Is there a gap in a qubit chain with the moves 001 ↔ 100 and 011 ↔ 101?

Each site of an infinite chain has the states |0⟩, |1⟩, and H = Σhᵢ, where hᵢ acts on 3 consecutive sites as P₁ + P₂ + P₃, with orthogonal projectors on
P₁: |001⟩ − 2|100⟩
P₂: |011⟩ − 2|101⟩
P₃: |111⟩
Bound Δ, the infimum of the positive spectrum over all finite defects and domain walls between zero-energy states.

All bounds are rounded outwards (lower ones down, upper ones up). The percentage width comes from the printed bounds.

The moves conserve the count N(1). Up to period 3, the repeating pattern on which no term acts is 0.

Upper bounds. H maps a finite defect in such patterns only to other shapes and positions of it, and any positive level among these is at least Δ (z is the Bloch phase per step, tried at ±1). A search of hundreds of defects for low levels gave this example:
- …000 1 000… only hops, in steps of 2. On it 5H = 5 − 2z − 2z⁻¹. At z = 1 this is 1/5.

On 4 sites, h₁+h₂ splits the strings on which it acts into connected classes:
0001 0100 (and 2 more with this spectrum): [[1,−2], [−2,4]]/5, eigenvalues 0, 1
0011 0101 1001 1100: [[2,−2,−2,0], [−2,4,0,0], [−2,0,5,−2], [0,0,−2,4]]/5, characteristic polynomial x(x − 1)(5x² − 10x + 4), eigenvalues 0, (5 − √5)/5, 1, (5 + √5)/5
0111 1011 1101: [[6,−2,0], [−2,5,−2], [0,−2,4]]/5, eigenvalues 2/5, 1, 8/5
1110: 1
1111: 2

On 5 sites, h₁+h₂+h₃ has these classes:
00001 00100 10000: [[1,−2,0], [−2,5,−2], [0,−2,4]]/5, eigenvalues 0, 3/5, 7/5
00010 01000: [[1,−2], [−2,4]]/5, eigenvalues 0, 1
00011 00101 01001 01100 10001 10100: [[2,−2,−2,0,0,0], [−2,5,0,0,−2,0], [−2,0,5,−2,0,0], [0,0,−2,5,0,−2], [0,−2,0,0,5,−2], [0,0,0,−2,−2,8]]/5, eigenvalues 0, 3/5 (×2), 7/5 (×2), 2
00110 01010 10010 11000: [[2,−2,−2,0], [−2,4,0,0], [−2,0,5,−2], [0,0,−2,4]]/5, characteristic polynomial x(x − 1)(5x² − 10x + 4), eigenvalues 0, (5 − √5)/5, 1, (5 + √5)/5
00111 01011 01101 10011 10101 11001 11100: [[7,−2,0,−2,0,0,0], [−2,5,−2,0,0,0,0], [0,−2,5,0,−2,0,0], [−2,0,0,6,−2,−2,0], [0,0,−2,−2,8,0,0], [0,0,0,−2,0,5,−2], [0,0,0,0,0,−2,9]]/5, eigenvalues 0.334, 3/5, 1.04, 1.14, …
01110 10110 11010: [[6,−2,0], [−2,5,−2], [0,−2,4]]/5, eigenvalues 2/5, 1, 8/5
01111 10111 11011 11101: [[11,−2,0,0], [−2,10,−2,0], [0,−2,5,−2], [0,0,−2,9]]/5, characteristic polynomial (x − 2)(25x³ − 125x² + 187x − 79), eigenvalues 0.716, 1.72, 2, 2.56
11110: 2
11111: 3

A short certificate, checked exactly, is M = 0.4{h₁,h₂} + 0.4{h₂,h₃} + 0.2{h₃,h₄} + 0.49{h₁,h₃} + 0.51{h₂,h₄} + {h₁,h₄} + ΣᵢΣ_P aᵢ(P) Pᵢ ≥ 0, where h = ΣP:
projector | a₁, a₂, a₃, a₄ | 1 − Σa
P₁ | 0.26, 0.3, 0.21, 0.14 | 0.09
P₂ | 0.05, 0.2, 0.42, 0.24 | 0.09
P₃ | −0.1, 0, 0.5, 0.51 | 0.09
The anticommutators have total weight 1 at each distance up to 3, as in H², and farther terms commute and have products ≥ 0. So the translates of M add up to at most H² − 0.09H, and Δ ≥ 0.09.

Lower bounds. Let εₘ be the least nonzero level of m consecutive terms with open ends. Terms more than 2 apart commute, so their products are ≥ 0, and ‖h‖ ≤ 1. Squaring the block and adding its translates, as Knabe did, then gives Δ ≥ (mεₘ − 2²)/(m − 2), which no length below makes positive. More flexibly, a semidefinite program makes Σᵢⱼhᵢhⱼ/(m − |i − j|) − γΣhᵢ/m + Y⊗1 − 1⊗Y ≥ 0 on the block, where Y acts on the excited states of m − 1 terms, within each class of strings that they connect. Over all translates Y cancels and only distant products are missing, so H² ≥ γH and Δ ≥ γ.
m | largest matrix | εₘ ≥ | in the class of | unknowns in Y | γ | seconds
3 | 7 | 0.3343 | 00111 | 17 | 0.0382 | 0.04
4 | 13 | 0.2695 | 000111 | 71 | 0.1966 | 0.06
5 | 24 | 0.2421 | 0000111 | 269 | 0.199999 | 0.09
6 | 46 | 0.2220 | 00000111 | – | not run | 0.02
7 | 86 | 0.2107 | 000000111 | – | not run | 0.03
8 | 166 | 0.2025 | 0000000111 | – | not run | 0.07
9 | 314 | 0.1972 | 00000000111 | – | not run | 0.2

What mattered at m = 5. Each version of that inequality is limited by a worst block state (uncertified), whose products at distance 0, 1, … add up to about the best γ, in units of its energy. With Y = 0 it has 10, 6, 32, 18, 34% of its energy on successive terms, whereas Y forces equal shares.
version | % of its energy in the leading parts of h | products by distance | γ
Y = 0 | P₁: 46, P₃: 30, P₂: 24 | 1.000, −0.290, −0.866, 0.011, 0.003 | none
no products beyond distance 2 | P₁: 89, P₂: 6, P₃: 5 | 1.000, −0.173, −0.637 | 0.1900
full | P₁: 100 | 1.000, ≈0, −0.800, ≈0, ≈0 | 0.199999

So 0.199999 ≤ Δ ≤ 1/5, a width of under 0.001% of the upper bound.